Sums of squares for the gap of a 5-state chain with a matrix-product ground state

On an infinite chain with the states |0⟩, |1⟩, |2⟩, |3⟩, |4⟩, Ω has amplitudes ⋯A(s₁)A(s₂)⋯, where
A(0) = [[0,0,1], [−1,0,0], [0,−1,0]]
A(1) = [[1,0,0], [0,−1,0], [0,0,−1]]
A(2) = [[1,0,0], [0,1,0], [0,0,−1]]
A(3) = [[0,1,0], [0,0,−1], [1,0,0]]
A(4) = [[1,0,0], [0,−1,0], [0,0,1]]
In H = Σhᵢ, each h projects 2 adjacent sites on the kernel of their density matrix in Ω. Bound the bulk gap Δ.

All bounds are rounded outwards (lower ones down, upper ones up). The percentage width comes from the printed bounds.

The entries of A(s₁)A(s₂) give the 2-site states that occur in Ω:
(1,1): |03⟩ + |11⟩ + |12⟩ + |14⟩ + |21⟩ + |22⟩ + |24⟩ − |30⟩ + |41⟩ + |42⟩ + |44⟩
(1,2): −|00⟩ + |13⟩ + |23⟩ − |31⟩ + |32⟩ − |34⟩ + |43⟩
(1,3): −|01⟩ − |02⟩ + |04⟩ + |10⟩ + |20⟩ − |33⟩ + |40⟩
(2,1): −|01⟩ − |02⟩ − |04⟩ + |10⟩ − |20⟩ − |33⟩ + |40⟩
(2,2): −|03⟩ + |11⟩ − |12⟩ + |14⟩ − |21⟩ + |22⟩ − |24⟩ + |30⟩ + |41⟩ − |42⟩ + |44⟩
(2,3): −|00⟩ + |13⟩ − |23⟩ + |31⟩ + |32⟩ − |34⟩ + |43⟩
(3,1): |00⟩ − |13⟩ − |23⟩ + |31⟩ + |32⟩ + |34⟩ + |43⟩
(3,2): |01⟩ − |02⟩ + |04⟩ + |10⟩ + |20⟩ + |33⟩ − |40⟩
(3,3): |03⟩ + |11⟩ + |12⟩ − |14⟩ + |21⟩ + |22⟩ − |24⟩ + |30⟩ − |41⟩ − |42⟩ + |44⟩
They span 9 of 25 dimensions. Products of length 2 span all 3×3 matrices and 3 sites have exactly 9 zero-energy states. So on any longer stretch those differ only by their end indices, and Ω is the infinite chain's only one. The range of h, split into the parts P that it does not mix, is the orthogonal complement, spanned by these orthogonal vectors (squared norms in brackets):
P₁: φ₁ = |00⟩ + |13⟩ (2); φ₂ = |00⟩ − |13⟩ − 2|34⟩ (6)
P₂: φ₃ = |01⟩ − |33⟩ (2); φ₄ = |01⟩ + |33⟩ + 2|40⟩ (6)
P₃: φ₅ = |02⟩ + |10⟩ (2)
P₄: φ₆ = |03⟩ − |12⟩ (2); φ₇ = |11⟩ − |22⟩ (2); φ₈ = |14⟩ − |41⟩ (2); φ₉ = |24⟩ + |30⟩ (2); φ₁₀ = |03⟩ + |12⟩ − 2|21⟩ (6); φ₁₁ = |11⟩ + |22⟩ − 2|44⟩ (6); φ₁₂ = |24⟩ − |30⟩ − 2|42⟩ (6); φ₁₃ = 2|03⟩ − 2|11⟩ + 2|12⟩ + 3|14⟩ + 2|21⟩ − 2|22⟩ − 2|24⟩ + 2|30⟩ + 3|41⟩ − 2|42⟩ − 2|44⟩ (54)
P₅: φ₁₄ = |04⟩ − |20⟩ (2)
P₆: φ₁₅ = |23⟩ + |31⟩ (2)
P₇: φ₁₆ = |32⟩ − |43⟩ (2)

The transfer map E(X) = ΣA(s)XA(s)ᵀ is [[3,1,1], [1,3,1], [1,1,3]] on X₁₁,X₂₂,X₃₃ and [[−1,−1,−1], [1,−1,−1], [1,−1,−1]] on X₁₂,X₂₃,X₃₁ (likewise transposed). From x²(x − 2)²(x − 5)(x² + 3x + 4)² = 0 its top eigenvalue is λ = 5, with left eigenvector L = diag(1, 1, 1) and right R = diag(1, 1, 1). The next in modulus is 2, so the correlation length is 1.09.

Upper bound. Superpose, with phases zˣ = e^(ikx), the states in which site x has B in place of A, where B(0) = 2e₁₂, B(1) = 2e₁₃, B(2) = 2e₁₃ + e₂₁ − 2e₃₂, B(3) = 2e₃₃, B(4) = 2e₃₂ in matrix units eᵢⱼ. A term of H feels only the copies with B under it, and each φ contributes:
φ | N = ⟨φ|BA + zAB⟩ | tr(N†LNR)/‖φ‖²
φ₁ | −2ze₂₂ − 2ze₃₃ | 4
φ₂ | −4e₁₁ + 2ze₂₂ + (−4+2z)e₃₃ | 20/3 − (8/3) cos k
φ₃ | −2e₁₂ − 2e₃₁ | 4
φ₄ | (−2+4z)e₁₂ − 4ze₂₃ − 2e₃₁ | 20/3 − (8/3) cos k
φ₅ | −2ze₂₃ − ze₃₁ | 5/2
φ₆ | ze₂₁ − 2ze₃₂ | 5/2
φ₇ | (−1−z)e₂₁ + (2−2z)e₃₂ | 5 − 3 cos k
φ₈ | (2−2z)e₁₃ + (2−2z)e₃₂ | 8 − 8 cos k
φ₉ | 2e₁₃ + e₂₁ | 5/2
φ₁₀ | (−2−z)e₂₁ + (−4+2z)e₃₂ | 25/6 − 2 cos k
φ₁₁ | (−4+4z)e₁₃ + (1+z)e₂₁ + (2−2z)e₃₂ | 7 − (19/3) cos k
φ₁₂ | (2−4z)e₁₃ + (1+2z)e₂₁ | 25/6 − 2 cos k
φ₁₃ | (−2+6z)e₁₃ + (−2−2z)e₂₁ + (−6+2z)e₃₂ | 44/27 − (20/27) cos k
φ₁₄ | −e₂₃ − 2e₃₁ | 5/2
φ₁₅ | 2e₁₁ + e₂₂ | 5/2
φ₁₆ | ze₁₁ + 2ze₂₂ | 5/2
The sum 1790/27 − (740/27) cos k, over λ²tr(LR) = 75, is the energy per site: 506/405 at k = π. Copies 0,1,2,3 sites apart overlap by 5/3, −71/75, 167/375, −217/1875, and the Fourier sum of all overlaps is the squared norm per site, 484/105. So Δ ≤ 161/594. The single mode Σₓe^(ikx)(Oₓ − ⟨O⟩)Ω with O = |1⟩⟨2| and k = 0 gives 497/636. Optimizing B on 1, 2, 3 sites (36, 180, 900 parameters, 7 s) gives Δ ≤ 0.229, 0.203, 0.197 at k = 19π/24.

Lower bounds. Let εₘ be the least nonzero level of m consecutive terms with open ends. Terms more than 1 apart commute, so their products are ≥ 0, and ‖h‖ ≤ 1. Squaring the block and adding its translates, as Knabe did, then gives Δ ≥ (mεₘ − 1)/(m − 1), which no length below makes positive. More flexibly, a semidefinite program makes Σᵢⱼhᵢhⱼ/(m − |i − j|) − γΣhᵢ/m + Y⊗1 − 1⊗Y ≥ 0 on the block, where Y acts on the excited states of m − 1 terms, within each class of strings that they connect. Over all translates Y cancels and only distant products are missing, so H² ≥ γH and Δ ≥ γ.
m | largest matrix | εₘ ≥ | unknowns in Y | γ | seconds
2 | 47 | 0.2129 | 46 | fails (≈ −0.38) | 0.1
3 | 219 | 0.1537 | 2322 | 0.0699 | 7

What mattered at m = 3. Each version of that inequality is limited by a worst block state (uncertified), whose products at distance 0, 1, … add up to about the best γ, in units of its energy. With Y = 0 it has 24, 52, 24% of its energy on successive terms (averaged over degenerate states), whereas Y forces equal shares.
version | % of its energy in the leading parts of h | products by distance | γ
Y = 0 | P₄: 64, P₁: 14, P₂: 14, P₃: 2, the rest: 6 | 1.000, −1.284, 0.053 | none
no products beyond distance 1 | P₄: 60, P₁: 14, P₂: 14, P₃: 3, the rest: 9 | 1.000, −1.162 | none
full | P₄: 62, P₁: 12, P₂: 12, P₃: 4, the rest: 10 | 1.0000, −1.0026, 0.0726 | 0.0699
The best trial state puts 13, 13, 4, 60, 4, 4, 4% (100% in all before rounding) of its energy in P₁, P₂, P₃, P₄, P₅, P₆, P₇ (averaged over 2 degenerate ones).

So 0.0699 ≤ Δ ≤ 0.197, a width of 65% of the upper bound. A ring of 6 sites has gap 0.207 (uncertified), but these bounds are for the infinite chain.